From DQG towards DQG+T1+T2, one inequality at a time: ClSiF with Si–F at 2.4 Å, (6e, 6o)

The model geometry is Cs, with these bond lengths in Å: Si–F 1.63; Si–Cl 2.09. Angle: Cl–Si–F 100°. From there Si–F is set to 2.4 Å, the pieces moving rigidly. H is the Coulomb Hamiltonian of 6 electrons in the 6 natural orbitals of a ¹A′ CASSCF/cc-pVDZ solution, with 17 inner orbitals (13 a′, 4 a″) kept full. This finite model is defined by its integrals in double precision, and its lower bounds say nothing about the continuum.

Orbitals (Cs labels; main atomic weights):
1 (a′): σ(Si–Cl); Cl 3p 75%, Si 3p 11%
2 (a′): σ(Si–F); Si 3s 59%, F 2p 26%
3 (a′): nonbonding; F 2p 52%, Si 3p 27%
4 (a′): σ*(Si–F); Si 3p 62%, F 2p 20%, non-valence 11%
5 (a″): Si 3pπ
6 (a′): σ*(Si–Cl); Si 3p 39%, Cl 3p 18%, non-valence 33%

The determinant Φ with occupations |222000⟩ lies at −847.8272 hartree. E is H's lowest singlet eigenvalue, in millihartree (mEh) from there, and −E will be called the correlation energy. Starting from the DQG lower bound, how much does each short violated inequality of type T1 or T2 buy?

Energy bounds are rounded outwards (lower ones down, upper ones up). The gaps and percentages that follow come from the printed numbers.

⟨H⟩ is linear in the one- and two-electron density matrices (the moments), so its minimum under conditions that every state obeys is a lower bound, here certified in interval arithmetic. The minimizing moments are called the optimum. With annihilators a, occupations n = a†a and their total N, ⟨B†B⟩ ≥ 0 for any linear combination B of monomials aa (D), a†a† (Q) or a†a (G). For aaa (T1) or a†aa (T2), the three-electron terms cancel in ⟨B†B + BB†⟩ ≥ 0. The moments are spin-invariant, and obey the sum rules ⟨X(N − 6)⟩ = ⟨XS_z⟩ = 0 for X = 1 or a†a.

Full CI (100 ¹A′ functions) gives a state Ψ with the leading weights |222000⟩ 0.920, |220200⟩ 0.022, |211020⟩ 0.017, |211200⟩ 0.011, |202020⟩ 0.0086, |220020⟩ 0.0071 and occupations 1.986, 1.941, 1.910, 0.080, 0.068, 0.015. Ψ proves E ≤ −69.1456 and is numerically exact, so a lower bound's gap to that is its own slack. DQG gives E ≥ −71.89, a gap of 4.0% of the correlation energy, and DQG+T1+T2 gives E ≥ −69.1618 (0.023%, in 0.5 s). Each step below finds a few monomials that expose a violation in the last optimum, imposes the condition on all their combinations (a small block of its matrix), and minimizes again. Progress is given as a share of the way from DQG to DQG+T1+T2. Moments are uncertified, and those of the DQG optimum include the occupations 1.983, 1.938, 1.903, 0.083, 0.076, 0.018.

Step 1. The optimum violates T2 on orbitals 2 [σ(Si–F)] and 3 [nonbonding]. For B = a†₂↓a₃↑a₂↑ (braces are anticommutators), {B†, B} = n₂↑(1−n₂↓)n₃↑ + (1−n₂↑)n₂↓(1−n₃↑) = n₂↓ − n₂↑n₂↓ + n₂↑n₃↑ − n₂↓n₃↑ has the mean 0.0004 in Ψ, but −0.0012 in that optimum. Then E ≥ −71.85, up by 0.04, and 1.5% of the way.

Step 2. The optimum violates T2 on orbitals 2 [σ(Si–F)], 3 [nonbonding], 4 [σ*(Si–F)] and 6 [σ*(Si–Cl)]. Take B₁ = a†₆↓a₄↑a₂↓ and B₂ = a†₆↓a₆↑a₃↓.
rounded mean of | Ψ | after step 1
{B₁†, B₁} = n₂↓n₄↑(1−n₆↓) + (1−n₂↓)(1−n₄↑)n₆↓ = n₆↓ + n₂↓n₄↑ − n₂↓n₆↓ − n₄↑n₆↓ | 0.0286 | 0.0255
{B₂†, B₂} = n₃↓n₆↑(1−n₆↓) + (1−n₃↓)(1−n₆↑)n₆↓ | 0.0004 | −0.0002
{B₁†, B₂} = [(1−n₆↓) + n₆↓]a†₂↓a†₄↑a₆↑a₃↓ = a†₂↓a†₄↑a₆↑a₃↓ | 0.0011 | 0.0045
The last column's −0.0002 for B₂ is already impossible, and the cross term makes it worse. For B = B₁ − 4B₂, ⟨B†B + BB†⟩ = 0.0255 − 16×0.0002 − 8×0.0045 = −0.0137, against 0.0262 in Ψ. Then E ≥ −71.82, up by 0.03, and 2.6% of the way.

Step 3. The optimum violates T2 on orbitals 1 [σ(Si–Cl)], 3 [nonbonding], 4 [σ*(Si–F)] and 6 [σ*(Si–Cl)]. Take B₁ = a†₁↓a₃↑a₁↑ and B₂ = a†₄↓a₆↑a₁↑.
rounded mean of | Ψ | after step 2
{B₁†, B₁} = n₁↑(1−n₁↓)n₃↑ + (1−n₁↑)n₁↓(1−n₃↑) = n₁↓ − n₁↑n₁↓ + n₁↑n₃↑ − n₁↓n₃↑ | 0.0003 | −0.0001
{B₂†, B₂} = n₁↑(1−n₄↓)n₆↑ + (1−n₁↑)n₄↓(1−n₆↑) | 0.0008 | −0.0001
{B₁†, B₂} = [n₁↑ + (1−n₁↑)]a†₃↑a†₄↓a₆↑a₁↓ = a†₃↑a†₄↓a₆↑a₁↓ | 0.0000 | 0.0007
The last column's −0.0001 for B₁ is already impossible, and the cross term makes it worse. For B = B₁ − B₂, ⟨B†B + BB†⟩ = −0.0001 − 0.0001 − 2×0.0007 = −0.0016, against 0.0011 in Ψ. Then E ≥ −71.81, up by 0.01, and 2.9% of the way.

Step 4. The optimum violates T2 on orbitals 1 [σ(Si–Cl)], 3 [nonbonding], 4 [σ*(Si–F)] and 6 [σ*(Si–Cl)]. Take B₁ = a†₆↓a₄↑a₁↑ and B₂ = a†₆↓a₆↑a₃↑.
rounded mean of | Ψ | after step 3
{B₁†, B₁} = n₁↑n₄↑(1−n₆↓) + (1−n₁↑)(1−n₄↑)n₆↓ = n₆↓ + n₁↑n₄↑ − n₁↑n₆↓ − n₄↑n₆↓ | 0.0459 | 0.0428
{B₂†, B₂} = n₃↑n₆↑(1−n₆↓) + (1−n₃↑)(1−n₆↑)n₆↓ | 0.0004 | −0.0001
{B₁†, B₂} = [(1−n₆↓) + n₆↓]a†₁↑a†₄↑a₆↑a₃↑ = a†₁↑a†₄↑a₆↑a₃↑ | 0.0022 | 0.0055
The last column's −0.0001 for B₂ is already impossible, and the cross term makes it worse. For B = B₁ − 5B₂, ⟨B†B + BB†⟩ = 0.0428 − 25×0.0001 − 10×0.0055 = −0.0147, against 0.0339 in Ψ. Then E ≥ −71.74, up by 0.07, and 5.5% of the way.

Step 5. The optimum violates T1 on orbitals 1 [σ(Si–Cl)], 2 [σ(Si–F)], 3 [nonbonding] and 6 [σ*(Si–Cl)]. Take B₁ = a₆↑a₃↑a₂↑ and B₂ = a₆↑a₂↑a₁↑.
rounded mean of | Ψ | after step 4
{B₁†, B₁} = n₂↑n₃↑n₆↑ + (1−n₂↑)(1−n₃↑)(1−n₆↑) = 1 − n₂↑ − n₃↑ − n₆↑ + n₂↑n₃↑ + n₂↑n₆↑ + n₃↑n₆↑ | 0.0077 | 0.0096
{B₂†, B₂} = n₁↑n₂↑n₆↑ + (1−n₁↑)(1−n₂↑)(1−n₆↑) | 0.0002 | −0.0002
{B₁†, B₂} = −[n₂↑n₆↑ − (1−n₂↑)(1−n₆↑)]a†₃↑a₁↑ = (1 − n₂↑ − n₆↑)a†₃↑a₁↑ | 0.0006 | 0.0025
The last column's −0.0002 for B₂ is already impossible, and the cross term makes it worse. For B = B₁ − 3B₂, ⟨B†B + BB†⟩ = 0.0096 − 9×0.0002 − 6×0.0025 = −0.0072, against 0.0059 in Ψ. Then E ≥ −71.73, up by 0.01, and 5.9% of the way.

Step 6. The optimum violates T2 on orbitals 1 [σ(Si–Cl)], 2 [σ(Si–F)] and 3 [nonbonding]. Take B₁ = a†₁↓a₃↑a₂↑ and B₂ = a†₂↓a₃↑a₂↑.
rounded mean of | Ψ | after step 5
{B₁†, B₁} = (1−n₁↓)n₂↑n₃↑ + n₁↓(1−n₂↑)(1−n₃↑) = n₁↓ − n₁↓n₂↑ − n₁↓n₃↑ + n₂↑n₃↑ | 0.0076 | 0.0094
{B₂†, B₂} = n₂↑(1−n₂↓)n₃↑ + (1−n₂↑)n₂↓(1−n₃↑) | 0.0004 | 0.0000
{B₁†, B₂} = −[n₂↑n₃↑ − (1−n₂↑)(1−n₃↑)]a†₂↓a₁↓ = (1 − n₂↑ − n₃↑)a†₂↓a₁↓ | 0.0010 | 0.0027
In the last column B₂ has a mean square of about zero, which by Cauchy–Schwarz leaves no room for such a cross term. For B = B₁ − 3B₂, ⟨B†B + BB†⟩ = 0.0094 + 9×0.0000 − 6×0.0027 = −0.0068, against 0.0052 in Ψ. Then E ≥ −71.71, up by 0.02, and 6.6% of the way.

Step 7. The optimum violates T1 on orbitals 2 [σ(Si–F)], 3 [nonbonding], 4 [σ*(Si–F)] and 5 [Si 3pπ]. Take B₁ = a₅↓a₅↑a₄↑, B₂ = a₄↑a₂↓a₂↑ and B₃ = a₄↑a₃↓a₂↑.
rounded mean of | Ψ | after step 6
{B₁†, B₁} = n₄↑n₅↑n₅↓ + (1−n₄↑)(1−n₅↑)(1−n₅↓) = 1 − n₄↑ − n₅↑ − n₅↓ + n₄↑n₅↑ + n₄↑n₅↓ + n₅↑n₅↓ | 0.9284 | 0.9359
{B₂†, B₂} = n₂↑n₂↓n₄↑ + (1−n₂↑)(1−n₂↓)(1−n₄↑) | 0.0315 | 0.0282
{B₃†, B₃} = n₂↑n₃↓n₄↑ + (1−n₂↑)(1−n₃↓)(1−n₄↑) | 0.0144 | 0.0103
{B₁†, B₂} = [n₄↑ + (1−n₄↑)]a†₅↑a†₅↓a₂↓a₂↑ = a†₅↑a†₅↓a₂↓a₂↑ | −0.0949 | −0.0944
{B₁†, B₃} = [n₄↑ + (1−n₄↑)]a†₅↑a†₅↓a₃↓a₂↑ = a†₅↑a†₅↓a₃↓a₂↑ | −0.0904 | −0.0925
{B₂†, B₃} = [n₂↑n₄↑ − (1−n₂↑)(1−n₄↑)]a†₂↓a₃↓ = −(1 − n₂↑ − n₄↑)a†₂↓a₃↓ | 0.0198 | 0.0165
For B = B₁ − 4B₂ + 12B₃, the last column gives ⟨B†B + BB†⟩ = 0.9359 + 16×0.0282 + 144×0.0103 + 8×0.0944 − 24×0.0925 − 96×0.0165 = −0.1785, against 0.1948 in Ψ. Then E ≥ −71.66, up by 0.05, and 8.4% of the way.

Step 8. The optimum violates T2 on orbitals 1 [σ(Si–Cl)], 5 [Si 3pπ] and 6 [σ*(Si–Cl)]. Take B₁ = a†₆↓a₅↓a₁↑ and B₂ = a†₅↑a₆↑a₁↑.
rounded mean of | Ψ | after step 7
{B₁†, B₁} = n₁↑n₅↓(1−n₆↓) + (1−n₁↑)(1−n₅↓)n₆↓ = n₆↓ + n₁↑n₅↓ − n₁↑n₆↓ − n₅↓n₆↓ | 0.0403 | 0.0407
{B₂†, B₂} = n₁↑(1−n₅↑)n₆↑ + (1−n₁↑)n₅↑(1−n₆↑) | 0.0009 | −0.0003
{B₁†, B₂} = [n₁↑ + (1−n₁↑)]a†₅↑a†₅↓a₆↓a₆↑ = a†₅↑a†₅↓a₆↓a₆↑ | 0.0038 | 0.0061
The last column's −0.0003 for B₂ is already impossible, and the cross term makes it worse. For B = B₁ − 4B₂, ⟨B†B + BB†⟩ = 0.0407 − 16×0.0003 − 8×0.0061 = −0.0129, against 0.0243 in Ψ. Then E ≥ −71.61, up by 0.05, and 10% of the way.

Some later steps, taken in the same way:
step | type | the block's lowest eigenvalue | E ≥ | of the way | gap over −E
10 | T2 | −0.00047 | −71.59 | 11% | 3.5%
15 | T1 | −0.00047 | −71.49 | 15% | 3.4%
20 | T1 | −0.00073 | −71.31 | 21% | 3.1%
30 | T2 | −0.00033 | −71.19 | 26% | 3.0%
40 | T2 | −0.00029 | −71.09 | 29% | 2.8%

At step 10, withdrawing the block of step 1, 2, 3, 4, 5, 6, 7 or 8 would cost under 0.01, 0.10, under 0.01, 0.06, 0.02, 0.07, 0.12 or 0.06 mEh. After step 40, the whole matrices still have an eigenvalue of −0.0023 in T1 and −0.0036 in T2.